A two-dimensional donor with Rashba coupling, in a Zeeman field

In effective atomic units, H = ½p² + 0.25(σ_xp_y − σ_yp_x) − ½σ_z − 1/r, with Pauli matrices σ. Enclose E, the lowest level with J_z = L_z + σ_z/2 = −1/2, in the 2D continuum.

Bounds, including intermediate ones, are rounded outwards (lower ones down, upper ones up), and each ε up to which W ≥ 0 is proved is rounded down. Gaps and percentages come from the printed numbers.

Without the attraction, H₀ has the lowest band ½p² − √((0.25p_y)² + (0.25p_x)² + 0.5²). At its minimum the spin lies along the field, and the energy is E₀ = −0.5.

Absorbing the coupling into a matrix gauge field costs at most (0.0625 + 0.0625)/2, so the diamagnetic inequality gives E ≥ −2 − 0.0625 − 0.5 = −2.5625. Giving 0.455p² to the attraction puts its lowest level in this sector, n = 1/2, at −2/0.91. Then the band of H₀ − 0.455p² starts at −0.25²/0.18 − 0.09·0.5²/0.125 ≥ −0.528. Together, E ≥ −2.726. From above, the trial function e^(−λr) with n, m, spin = 1/2, 0, ↓ has ⟨H⟩ = 0.5λ² − 2λ + 0.5, and λ = 2 gives E ≤ −1.5.

To prove E ≥ ε, show that H − ε has no negative eigenvalue. For a share t of the kinetic energy, write H − ε = [t(p² + λ²)/2 − 1/r] + W. The bracket is diagonal in the Sturmians, which are Coulomb functions with the common exponent λ and ⟨1/r⟩ = 1. Its entries are tλn − 1, with n = radial nodes + |m| + ½, so only the first few are negative. If W ≥ 0, then W ≥ WP(PWP)⁻¹PW for any projector P (Aronszajn), and with P on a few Sturmians that leaves a finite matrix. For one function φ, with w = ⟨s, Wφ⟩ on each Sturmian s, the determinant changes sign, so that one negative eigenvalue is lifted, if ⟨φ, Wφ⟩ + Σw²/(tλn − 1) < 0. Sturmians left out of a table have w = 0.

Take t = 0.71, λ = 1.8 and ε = −1.67. Then the band of H₀ − 0.355p² starts at −0.5. That is at least ε + tλ²/2 = −0.5198, so W ≥ 0. For the single Sturmian φ with n, m, spin = 1/2, 0, ↓,
  Wφ = [0.261/r + 0.05 + 0.25(σ_xp_y − σ_yp_x) − ½σ_z]φ.
The table has each operator's element between s and φ at λ = 1. By scaling, w is their sum with the weights 0.05/1.8 ≈ 0.027778, 0.25 and −0.5/1.8 ≈ −0.27778, plus 0.261 for s = φ.
s (n, m, spin) | overlap | σ_xp_y − σ_yp_x | σ_z | w | tλn − 1 | w²/(tλn − 1)
1/2, 0, ↓ | 1/2 | 0 | −1/2 | 0.4138 | −0.361 | −0.4743
3/2, 0, ↓ | −1/2 | 0 | 1/2 | −0.1528 | 0.917 | 0.02546
3/2, −1, ↑ | 0 | −√2/2 | 0 | −0.1768 | 0.917 | 0.03409
The last column and ⟨φ, Wφ⟩ = 0.4138 add up to −9.5e-4 < 0. That lifts the bracket's only negative entry, so E ≥ −1.67.

A mixture φ = Σ c·s does better, at t = 0.54, λ = 2 and ε = −1.61. Then the band of H₀ − 0.27p² starts at −0.5. That covers ε + tλ²/2 = −0.53. With ⟨X⟩ for ⟨s, Xφ⟩ at λ = 2,
  w = ⟨s, Wφ⟩ = 0.92·n·c − 0.39⟨1⟩ + 0.25⟨σ_xp_y − σ_yp_x⟩ − 0.5⟨σ_z⟩.
s (n, m, spin) | c | ⟨1⟩ | ⟨σ_xp_y − σ_yp_x⟩ | ⟨σ_z⟩ | w | tλn − 1 | w²/(tλn − 1)
1/2, 0, ↓ | 8 | 2.000 | −0.7071 | −2.000 | 3.723 | −0.46 | −30.13
3/2, 0, ↓ | 0 | −2.000 | 0 | 2.000 | −0.2200 | 0.62 | 0.078
3/2, −1, ↑ | 1 | 0.7500 | −5.657 | 0.7500 | −0.7018 | 0.62 | 0.7944
5/2, 0, ↓ | 0 | 0 | 0.7071 | 0 | 0.1768 | 1.7 | 0.018
5/2, −1, ↑ | 0 | −0.4330 | 0 | −0.4330 | 0.3854 | 1.7 | 0.087
Here Σ cw = 29.08 and the last column sums to −29.15. Their total is negative, so E ≥ −1.61.

Now P takes all Sturmians with n ≤ N. The upper bound is Rayleigh–Ritz's in the same shells, with its own λ, and both are checked in interval arithmetic.
N | functions | λ | t | lower | upper | gap/binding | seconds, given λ
1/2 | 1 | 1.9 | 0.64 | −1.662 | −1.500 | 0.15 | 0.009
3/2 | 3 | 1.7 | 0.76 | −1.599717 | −1.59955 | 1.5e-4 | 0.009
5/2 | 5 | 1.7 | 0.76 | −1.59965758 | −1.5996560 | 1.4e-6 | 0.009
9/2 | 9 | 1.7 | 0.76 | −1.599657211836 | −1.599657211813 | 2.1e-11 | 0.009
The binding energy obeys 1.099657211813 ≤ E₀ − E ≤ 1.099657211836, and relative gaps use its lower end. The earlier lower bounds fall short of the best upper one by 88% (diamagnetic inequality), 102% (shared kinetic energy), 6.4% (one-function projection) and 0.94% (mixture).

Perturbation theory from −2 adds 0.5 at first order, and −0.0625 (|m| = 1) at second order. Its total, −1.5625, is above the best upper bound by 3.4% of the binding energy.

At N = 3/2 and λ = 1.7, a small t leaves more Sturmians with tλn < 1, and a large t makes W ≥ 0 fail sooner:
t | 1/(tλ) | W ≥ 0 is proved up to ε = | lower
0.08 | 7.35 | −0.616 | none found
0.2 | 2.94 | −0.789 | none found
0.4 | 1.47 | −1.078 | −1.60012
0.76 | 0.774 | −1.599 | −1.599717
0.88 | 0.668 | −1.773 | −1.773

The best Ritz function's moments (uncertified), with the first trial's in brackets, are ⟨1/r⟩ ≈ 3.88 (4.00), ⟨r⟩ ≈ 0.531 (0.500), ⟨σ_xp_y − σ_yp_x⟩ ≈ −0.754 (0) and ⟨σ_z⟩ ≈ −0.868 (−1.00). The weights of abs(m) = 0 and 1 are 0.9340 and 0.0660.

Other levels, bounded the same way:
sector | level | lower | upper | level − E ≥ | ≤
J_z = 1/2 | 1 | −2.5461 | −2.5460 | −0.9465 | −0.9463
J_z = 3/2 | 1 | −0.7446 | −0.7445 | 0.8550 | 0.8552
J_z = −3/2 | 1 | −0.5934 | −0.5933 | 1.0062 | 1.0064

Varying the Zeeman field:
Zeeman field | E₀ | binding at least | at most
0 | −0.03125 | 2.0305 | 2.0306
0.25 | −0.25 | 1.5756 | 1.5757
0.5 | −0.5 | 1.0996 | 1.0997
1 | −1 | 0.3413 | 0.3414
2 | −2 | 0.2344 | 0.2345